Bounds on the size of Ar¹⁶⁺ in its 1¹S state

Ar¹⁶⁺ has H = −½∇₁² − ½∇₂² − 18/r₁ − 18/r₂ + 1/r₁₂, in atomic units, in the continuum, with a fixed nucleus. ψ is its lowest ¹S state, 1¹S. Enclose ⟨r₁ + r₂⟩ and ⟨r₁² + r₂²⟩, using Hylleraas trial functions φ: exponentials times polynomials in r₁, r₂ and r₁₂, integrated in interval arithmetic. Bounds are rounded outwards. Widths are taken from the printed bounds; other table entries, intermediate steps and diagnostics use unrounded values.

Temple's L is rounded down. The table's values of τ are rounded up.

Dropping the repulsion lowers every level, so the second ¹S level of Ar¹⁶⁺ is above the bare 1s2s energy, β = −162(1 + 1/4) = −405/2 = −202.5. The 252-term function has the energy U = −312.907186054 and variance 0.000972, so Temple gives L = U − 0.000972/110.4 ≈ −312.90719486.

φ = exp(−ζ(r₁ + r₂)), with ζ = 283/16, has E = −ζ² ≈ −312.847656, so by Eckart its angle to the 1¹S state has tan θ ≤ τ = √((E − L)/(β − E)) = √(0.059539/110.35) ≈ 0.02323. Expanding ⟨ψ|A|φ⟩ about either state shows that their means differ by at most τ(Δ + Δ_ψ), with Δ and Δ_ψ the standard deviations of A in φ and ψ. For A ≥ 0, Cauchy–Schwarz also gives Weinhold's ⟨A⟩ ≥ (a − τΔ)²/(a(1 + τ²)). The gap limits Δ_ψ: Aψ holds the excitation energy ½⟨|∇A|²⟩, so Δ_ψ² ≤ ⟨|∇A|²⟩/(2(β − U)).

For A = r₁ + r₂, φ has the mean a = 3/ζ ≈ 0.1696 and mean square 21/(2ζ²) ≈ 0.03356, so Δ = 0.06924. Here |∇A|² = 2, so Δ_ψ² ≤ 1/110.4, and ⟨A⟩ ≤ 0.1696 + 0.02323×(0.06924 + 0.09517) ≈ 0.1735. From below, ⟨A⟩ ≥ (0.1696 − 0.02323×0.06924)²/(0.1696×1.0005) ≈ 0.1663.

For A = r₁² + r₂², φ has the mean a = 6/ζ² ≈ 0.01918 and mean square 63/ζ⁴ ≈ 0.0006437, so Δ = 0.01661. Here |∇A|² = 4A, so Δ_ψ² ≤ 0.01811X for the unknown X = ⟨A⟩. Then X ≤ 0.01956 + 0.003126√X, and X ≤ 0.02001. From below, ⟨A⟩ ≥ (0.01918 − 0.02323×0.01661)²/(0.01918×1.0005) ≈ 0.01840.

Each row takes the same L, and all terms up to a total degree, with the exponents (18, 18) from degree 1 and (21.5, 21.5) from degree 6. The coefficients minimize E, but at degree 1 they are then rounded to two digits:
degree | terms | seconds | E − L | τ | ⟨r₁ + r₂⟩ in φ | in ψ | ⟨r₁² + r₂²⟩ in φ | in ψ
0 | 1 | 0.63 (mostly shared set-up) | 0.0595 | 0.0233 | 0.1696 | [0.1663, 0.1735] | 0.01918 | [0.0184, 0.0201]
1 | 3 | 0.079 | 0.0114 | 0.0102 | 0.1699 | [0.1684, 0.1716] | 0.01926 | [0.01891, 0.01962]
2 | 7 | 0.080 | 0.000883 | 0.00283 | 0.1702 | [0.16983, 0.17070] | 0.01938 | [0.01927, 0.01948]
3 | 13 | 0.16 | 0.000200 | 0.00135 | 0.1702 | [0.17003, 0.17045] | 0.01937 | [0.019323, 0.019417]
4 | 22 | 0.23 | 5.99×10⁻⁵ | 0.000737 | 0.17022 | [0.17011, 0.17035] | 0.019369 | [0.019344, 0.019396]
6 | 50 | 1.2 | 1.03×10⁻⁵ | 0.000306 | 0.17022 | [0.170178, 0.170272] | 0.019369 | [0.019358, 0.019380]
8 | 95 | 2.5 | 9.06×10⁻⁶ | 0.000287 | 0.17022 | [0.170180, 0.170268] | 0.019369 | [0.019359, 0.019380]
12 | 252 | 16 | 8.80×10⁻⁶ | 0.000283 | 0.17022 | [0.170181, 0.170268] | 0.019369 | [0.019359, 0.019379]

The last intervals are 0.051% and 0.10% of their middles wide. From degree 6 on, most of E − L is Temple's own gap U − L, so that only a better L would help much. The largest function's spreads are 0.0695 and 0.0168, against the bounds on Δ_ψ of 0.0952 and 0.0188. What follows uses the last row. Without the repulsion, ⟨r₁² + r₂²⟩ would be 1/54, so the repulsion multiplies it by [1.0453, 1.0465]. The standard deviation of r₁ lies in [0.04931, 0.04949].